Ground state of 8 logarithmic charges on the interval (0, 1) beside 2 fixed charges

8 classical unit charges move on the interval (0, 1), with the pair energy −ln|x − x′|. Each also has the energy U(x) = −2 ln|x| − 2 ln|x − 1|, from a charge 2 fixed at 0 and a charge 2 fixed at 1. Find the lowest energy E₀, and how close small clusters come to it from below.

Bounds are rounded outwards (lower ones down, upper ones up). Gaps come from the printed bounds.

With the order fixed, every term is convex, so the energy lies above its tangent plane and a stationary point is that sector's minimum. Following Stieltjes, let y = Π(x − x_i). The force on x_i from the other mobile charges is y″/(2y′), and must equal U′ = −2/x − 2/(x − 1). So (x² − x)y″ + (8x − 4)y′ vanishes at all 8 zeros of y, and is a multiple of y. The leading power fixes the factor as 120.

The operator acts as x ↦ 8x − 4, x² ↦ 18x² − 10x, x³ ↦ 30x³ − 18x², x⁴ ↦ 44x⁴ − 28x³, x⁵ ↦ 60x⁵ − 40x⁴, x⁶ ↦ 78x⁶ − 54x⁵, x⁷ ↦ 98x⁷ − 70x⁶, x⁸ ↦ 120x⁸ − 88x⁷. Matching powers from the top, each coefficient is the one before times −4, −5/3, −9/10, −10/19, −14/45, −3/17, −5/56, −1/30, so y is proportional to the shifted Jacobi polynomial 1938x⁸ − 7752x⁷ + 12920x⁶ − 11628x⁵ + 6120x⁴ − 1904x³ + 336x² − 30x + 1, with zeros at 0.077, 0.173, 0.294, 0.43, 0.57, 0.706, 0.827, 0.923.

The energy needs only symmetric functions. The discriminant Π(x_i − x_j)² is 3⁻⁷·17⁻⁹·19⁻¹¹, while |y(0)| = 2⁻¹·3⁻¹·17⁻¹·19⁻¹ and |y(1)| = 2⁻¹·3⁻¹·17⁻¹·19⁻¹. So
E₀ = 4 ln 2 + 7.5 ln 3 + 8.5 ln 17 + 9.5 ln 19,
which lies between 63.066664 and 63.066665.

Cluster bounds, for comparison. Averaging over all subsets of m charges, E is 56/(m(m − 1)) times the mean energy of a subset in the weaker field tU, with t = (m − 1)/7. The same equation gives a subset's minimum. The last column is the gap per pair, relative to the unit coupling.
m | t | polynomial | best positions | minimum | factor | lower bound | gap
2 | 1/7 | 15x² − 15x + 2 | 0.158, 0.842 | 1.53244 | 28 | 42.908 | 72%
3 | 2/7 | 74x³ − 111x² + 45x − 4 | 0.123, 0.5, 0.877 | 5.57048 | 28/3 | 51.991 | 40%
4 | 3/7 | 885x⁴ − 1770x³ + 1170x² − 285x + 19 | 0.105, 0.351, 0.649, 0.895 | 12.05858 | 14/3 | 56.273 | 24%
5 | 4/7 | 10854x⁵ − 27135x⁴ + 24790x³ − 10050x² + 1725x − 92 | 0.094, 0.273, 0.5, 0.727, 0.906 | 21.03233 | 14/5 | 58.890 | 15%
6 | 5/7 | 91670x⁶ − 275010x⁵ + 320400x⁴ − 182450x³ + 52275x² − 6885x + 306 | 0.087, 0.226, 0.404, 0.596, 0.774, 0.913 | 32.51506 | 28/15 | 60.694 | 8.5%
7 | 6/7 | … | 0.081, 0.195, 0.34, 0.5, 0.66, 0.805, 0.919 | 46.52266 | 4/3 | 62.030 | 3.7%